Testing 13 moments of two boson modes

The a are boson annihilation operators. Does any state have these means?
  (a) ⟨a₁⟩ = −0.05, ⟨a₂⟩ = 1, ⟨a₂³⟩ = 0.1, ⟨a₂⁴⟩ = −0.4, ⟨a₁a₂⟩ = 0.2, ⟨a₁†a₁⟩ = 1.05, ⟨a₂†a₂⟩ = 0.9, ⟨a₂†a₂²⟩ = 0.4, ⟨a₂†³a₁⟩ = −0.6, ⟨a₂†a₁a₂⟩ = 0.15, ⟨a₂†²a₂²⟩ = 0.2, ⟨a₂†a₁a₂²⟩ = 0.6, ⟨a₁†a₂†a₁a₂⟩ = 0.95
  (b) ⟨a₁⟩ = −0.1, ⟨a₂⟩ = 0, ⟨a₂³⟩ = 0.9, ⟨a₂⁴⟩ = 0.2, ⟨a₁a₂⟩ = −0.2, ⟨a₁†a₁⟩ = 1.8, ⟨a₂†a₂⟩ = 0.5, ⟨a₂†a₂²⟩ = 0.3, ⟨a₂†³a₁⟩ = 0.8, ⟨a₂†a₁a₂⟩ = 0.2, ⟨a₂†²a₂²⟩ = 0.6, ⟨a₂†a₁a₂²⟩ = 0.2, ⟨a₁†a₂†a₁a₂⟩ = 0.2
  (c) ⟨a₁⟩ = 0.24, ⟨a₂⟩ = −0.1, ⟨a₂³⟩ = 0.4, ⟨a₂⁴⟩ = 0.4, ⟨a₁a₂⟩ = −0.32, ⟨a₁†a₁⟩ = 0.8, ⟨a₂†a₂⟩ = 0.74, ⟨a₂†a₂²⟩ = 0.02, ⟨a₂†³a₁⟩ = 0.2, ⟨a₂†a₁a₂⟩ = −0.16, ⟨a₂†²a₂²⟩ = 0.16, ⟨a₂†a₁a₂²⟩ = −0.4, ⟨a₁†a₂†a₁a₂⟩ = 0.64
  (d) ⟨a₁⟩ = −0.4, ⟨a₂⟩ = −0.1, ⟨a₂³⟩ = 0.5, ⟨a₂⁴⟩ = 0.2, ⟨a₁a₂⟩ = 0.3, ⟨a₁†a₁⟩ = 1.1, ⟨a₂†a₂⟩ = 0.7, ⟨a₂†a₂²⟩ = −0.1, ⟨a₂†³a₁⟩ = 0.2, ⟨a₂†a₁a₂⟩ = −0.3, ⟨a₂†²a₂²⟩ = 0.3, ⟨a₂†a₁a₂²⟩ = −0.1, ⟨a₁†a₂†a₁a₂⟩ = 0

(a) For A = x₁·a₂† + x₂·a₂†a₁ + x₃·a₂†² + x₄·a₂² with real x, every state has ⟨A†A⟩ = xᵀMx ≥ 0. Here Mᵢⱼ is the real part of ⟨Oᵢ†Oⱼ⟩, for the operators O in A. The given means are real, so the adjoint of each operator has the same mean:
  M₁₁ = 1 + ⟨a₂†a₂⟩; M₁₂ = ⟨a₁⟩ + ⟨a₂†a₁a₂⟩; M₁₃ = 2⟨a₂⟩ + ⟨a₂†a₂²⟩; M₁₄ = ⟨a₂³⟩
  M₂₂ = ⟨a₁†a₁⟩ + ⟨a₁†a₂†a₁a₂⟩; M₂₃ = 2⟨a₁a₂⟩ + ⟨a₂†a₁a₂²⟩; M₂₄ = ⟨a₂†³a₁⟩
  M₃₃ = 2 + 4⟨a₂†a₂⟩ + ⟨a₂†²a₂²⟩; M₃₄ = ⟨a₂⁴⟩
  M₄₄ = ⟨a₂†²a₂²⟩
With the given numbers, M = [[1.9, 0.1, 2.4, 0.1], [0.1, 2, 1, −0.6], [2.4, 1, 5.8, −0.4], [0.1, −0.6, −0.4, 0.2]]. No principal 2 × 2 minor is negative. Completing squares,
  10xᵀMx = (1/2)(x₁ − 6x₂ − 4x₃ + 2x₄)² + 2(2x₁ + x₂ − x₃)² + (3/14)(7x₁ + 20x₃)² − (264/7)x₃².

The squared forms are independent, so a negative coefficient makes xᵀMx negative for some x, and no state has these means. For example, A = 2a₂† − 2a₂†a₁ − 8a₂² − a₂†² demands 6 − 8⟨a₁⟩ − 8⟨a₂⟩ + 8⟨a₁a₂⟩ + 4⟨a₁†a₁⟩ + 8⟨a₂†a₂⟩ − 8⟨a₂†a₁a₂⟩ − 32⟨a₂³⟩ − 4⟨a₂†a₂²⟩ + 4⟨a₂†a₁a₂²⟩ + 32⟨a₂†³a₁⟩ + 4⟨a₁†a₂†a₁a₂⟩ + 16⟨a₂⁴⟩ + 65⟨a₂†²a₂²⟩ ≥ 0, but 6 − 8·(−0.05) − 8 + 8·0.2 + 4·1.05 + 8·0.9 − 8·0.15 − 32·0.1 − 4·0.4 + 4·0.6 + 32·(−0.6) + 4·0.95 + 16·(−0.4) + 65·0.2 = −1.

(b) With the given numbers, M = [[1.5, 0.1, 0.3, 0.9], [0.1, 2, −0.2, 0.8], [0.3, −0.2, 4.6, 0.2], [0.9, 0.8, 0.2, 0.6]]. Completing squares,
  10xᵀMx = (1/6)(9x₁ + 8x₂ + 2x₃ + 6x₄)² + (1/6)(3x₁ − 22x₂)² + (1/102)(−7x₂ + 68x₃)² − (7325/102)x₂².

No state has these means: A = a₂† + a₂†a₁ − 2a₂² demands 1 + 2⟨a₁⟩ + ⟨a₁†a₁⟩ + ⟨a₂†a₂⟩ + 2⟨a₂†a₁a₂⟩ − 4⟨a₂³⟩ − 4⟨a₂†³a₁⟩ + ⟨a₁†a₂†a₁a₂⟩ + 4⟨a₂†²a₂²⟩ ≥ 0, but 1 + 2·(−0.1) + 1.8 + 0.5 + 2·0.2 − 4·0.9 − 4·0.8 + 0.2 + 4·0.6 = −0.7.

(c) With the given numbers, M = [[1.74, 0.08, −0.18, 0.4], [0.08, 1.44, −1.04, 0.2], [−0.18, −1.04, 5.12, 0.4], [0.4, 0.2, 0.4, 0.16]]. Completing squares,
  50xᵀMx = (1/2)(10x₁ + 5x₂ + 10x₃ + 4x₄)² + (7/34)(−6x₁ + 17x₂ − 22x₃)² + (1/8551)(503x₁ − 1465x₃)² − (72753/503)x₃².

No state has these means: A = a₂† + a₂†a₁ − 6a₂² + a₂†² demands 3 + 2⟨a₁⟩ + 4⟨a₂⟩ + 4⟨a₁a₂⟩ + ⟨a₁†a₁⟩ + 5⟨a₂†a₂⟩ + 2⟨a₂†a₁a₂⟩ − 12⟨a₂³⟩ + 2⟨a₂†a₂²⟩ + 2⟨a₂†a₁a₂²⟩ − 12⟨a₂†³a₁⟩ + ⟨a₁†a₂†a₁a₂⟩ − 12⟨a₂⁴⟩ + 37⟨a₂†²a₂²⟩ ≥ 0, but 3 + 2·0.24 + 4·(−0.1) + 4·(−0.32) + 0.8 + 5·0.74 + 2·(−0.16) − 12·0.4 + 2·0.02 + 2·(−0.4) − 12·0.2 + 0.64 − 12·0.4 + 37·0.16 = −0.22.

(d) With the given numbers, M = [[1.7, −0.7, −0.3, 0.5], [−0.7, 1.1, 0.5, 0.2], [−0.3, 0.5, 5.1, 0.2], [0.5, 0.2, 0.2, 0.3]]. Completing squares,
  10xᵀMx = (1/3)(5x₁ + 2x₂ + 2x₃ + 3x₄)² + (1/78)(26x₁ − 31x₂ − 19x₃)² + (1/30446)(−101x₂ + 1171x₃)² − (3500/1171)x₂².

No state has these means: A = a₂† + a₂†a₁ − 2a₂² demands 1 + 2⟨a₁⟩ + ⟨a₁†a₁⟩ + ⟨a₂†a₂⟩ + 2⟨a₂†a₁a₂⟩ − 4⟨a₂³⟩ − 4⟨a₂†³a₁⟩ + ⟨a₁†a₂†a₁a₂⟩ + 4⟨a₂†²a₂²⟩ ≥ 0, but 1 + 2·(−0.4) + 1.1 + 0.7 + 2·(−0.3) − 4·0.5 − 4·0.2 + 4·0.3 = −0.2.